Glauber dynamics of the Ising model with mixed couplings in a field on the sawtooth chain

Every site of the sawtooth chain (each base site has 2 base bonds and 2 slanted bonds; each tip site has 2 slanted bonds) has a spin + or −. A configuration's weight has a factor 2 per base bond with equal spins, 3/5 per slanted bond with equal spins and 2 per +. At rate 1 each site is redrawn given the rest. Bound the generator's least nonzero decay rate Δ, for all large periodic systems whose length is a multiple of 6 cells.

All bounds and ranges are rounded outwards (lower limits down, upper ones up). The percentage width comes from the printed bounds.

Dobrushin's bound. A one-site difference between two coupled copies heals at rate 1. It spreads to a neighbour no faster than its influence, the total variation by which it changes that neighbour's law. So Δ ≥ 1 − Σ influence. Throughout, outside neighbours are treated as independent, even if shared or adjacent, which only adds cases. A site's law, as one neighbour (the partner) changes, with one row for each value of its odds:
other neighbours | odds +:− without the partner | P(+) if the partner is +, − | influence
base site, base bond (largest only):
base +, slanted ++ | 36:25 | 72/97, 18/43 | 1350/4171
base +, slanted +− | 4:1 | 8/9, 2/3 | 2/9
base −, slanted ++ | 9:25 | 18/43, 9/59 | 675/2537
base −, slanted +− | 1:1 | 2/3, 1/3 | 1/3
base −, slanted −− | 25:9 | 50/59, 25/43 | 675/2537
base site, slanted bond (largest only):
base ++, slanted + | 24:5 | 72/97, 8/9 | 128/873
base +−, slanted + | 6:5 | 18/43, 2/3 | 32/129
base +−, slanted − | 10:3 | 2/3, 50/59 | 32/177
base −−, slanted + | 3:10 | 9/59, 1/3 | 32/177
base −−, slanted − | 5:6 | 1/3, 25/43 | 32/129
tip site, slanted bond:
slanted + | 6:5 | 18/43, 2/3 | 32/129
slanted − | 10:3 | 2/3, 50/59 | 32/177
Here weighting base and tip sites 13:7 multiplies each term by the neighbour's weight over the site's, and 1 − max(2·1/3 + (14/13)·32/129, (26/7)·32/129) gives Δ ≥ 37/559.

Pairs. Minus the generator is a sum H of projectors hₓ = 1 − (conditional average over site x), which commute unless adjacent, so H² ≥ H + Σ{h,h′} over bonds. Also {h,h′} ≥ −c(th + h′/t) for any t > 0, with c the two sites' maximal correlation given the rest. The largest distinct values:
bond | their odds without each other | joint weights | c²
base | 1:1, 1:1 | [[2,1], [1,2]] | 3²/(3·3·3·3) = 1/9
slanted | 6:5, 6:5 | [[36,50], [50,25]] | 1600²/(86·75·86·75) = 1024/16641
So the largest c on each bond equals the largest influence, and this gains nothing on Dobrushin.

The coefficient of h may depend on the other sites, which h leaves alone. An exact check shows {h,h′} + ah + a′h′ ≥ 0 with these a, listed by the site's odds without its partner, for partner +, −:
base site, base bond: 36:25 → 0.361, 0.288; 100:9 → 0.143, 0.086; 4:1 → 0.275, 0.18; 9:25 → 0.312, 0.245; 25:9 → 0.322, 0.218; 1:1 → 0.35, 0.318
base site, slanted bond: 24:5 → 0.04, 0.255; 40:3 → −0.003, 0.258; 6:5 → 0.101, 0.202; 10:3 → 0.07, 0.197; 3:10 → 0.156, 0.055; 5:6 → 0.11, 0.182
tip site, slanted bond: 6:5 → 0.4, 0.456; 10:3 → 0.344, 0.4
Over its bonds, a site's a add up, for example, to 2·0.361 + 2·0.04 = 0.802 amid base ++, slanted ++ (base); 0.288 + 0.312 + 2·0.101 = 0.802 amid base +−, slanted ++ (base); 0.18 + 0.35 + 0.202 + 0.07 = 0.802 amid base +−, slanted +− (base); 2·0.245 + 2·0.156 = 0.802 amid base −−, slanted ++ (base); 2·0.318 + 0.055 + 0.11 = 0.801 amid base −−, slanted +− (base); 2·0.4 = 0.8 amid slanted ++ (tip); 0.456 + 0.344 = 0.8 amid slanted +− (tip). The largest possible sum is 0.802, so Δ ≥ 0.198.

Clusters. A semidefinite program shares the products in H² among the bonds and the connected sets of k sites, so that each set's Σb{h,h′} + Σah is ≥ 0 for every boundary. Then Δ ≥ 1 − Σa, summed over the sets that contain a site.
k | shapes | boundary cases | Δ ≥ (each a constant) | Δ ≥ (each a depends on the neighbours) | unknowns in the latter | seconds
2 | 2 | 33 | 0.0689 | 0.200 | 28 | 0.04
3 | 4 | 163 | 0.163 | 0.242 | 122 | 0.3
4 | 5 | 448 | 0.185 | 0.254 | 230 | 4
Without the positive products of non-neighbours, k = 4 gives 0.242.

Upper bound. Δ ≤ ⟨H²⟩/⟨H⟩ for any test function. Take Σεₓuₓ, with u = 1, −1 on +, − and ε changing sign across slanted bonds only, of size 2:1 on base and tip sites. With dₓ = hₓuₓ, the ratio is 1 + 2Σ_bonds Re(ε*ε′)⟨dd′⟩/Σ_sites |ε|²⟨d²⟩. Each average lies between its extremes over all boundary conditions of a surrounding patch:
patch | ⟨d²⟩ base | ⟨d²⟩ tip | ⟨dd′⟩ base | ⟨dd′⟩ slanted | Δ ≤
7 sites (0.02 s) | 0.534 to 0.69 | 0.809 to 0.907 | −0.186 to −0.13 | 0.12 to 0.156 | 0.455
10 sites (0.03 s) | 0.57 to 0.647 | 0.841 to 0.896 | −0.172 to −0.138 | 0.128 to 0.142 | 0.390
14 sites (0.05 s) | 0.593 to 0.621 | 0.862 to 0.882 | −0.16 to −0.148 | 0.132 to 0.137 | 0.335
20 sites (1 s) | 0.602 to 0.609 | 0.871 to 0.876 | −0.155 to −0.152 | 0.133 to 0.135 | 0.312
Per cell, the last is 1 + (−8·0.152 − 8·0.133)/(4·0.609 + 0.876). So 0.254 ≤ Δ ≤ 0.312, a width of 19% of the upper bound.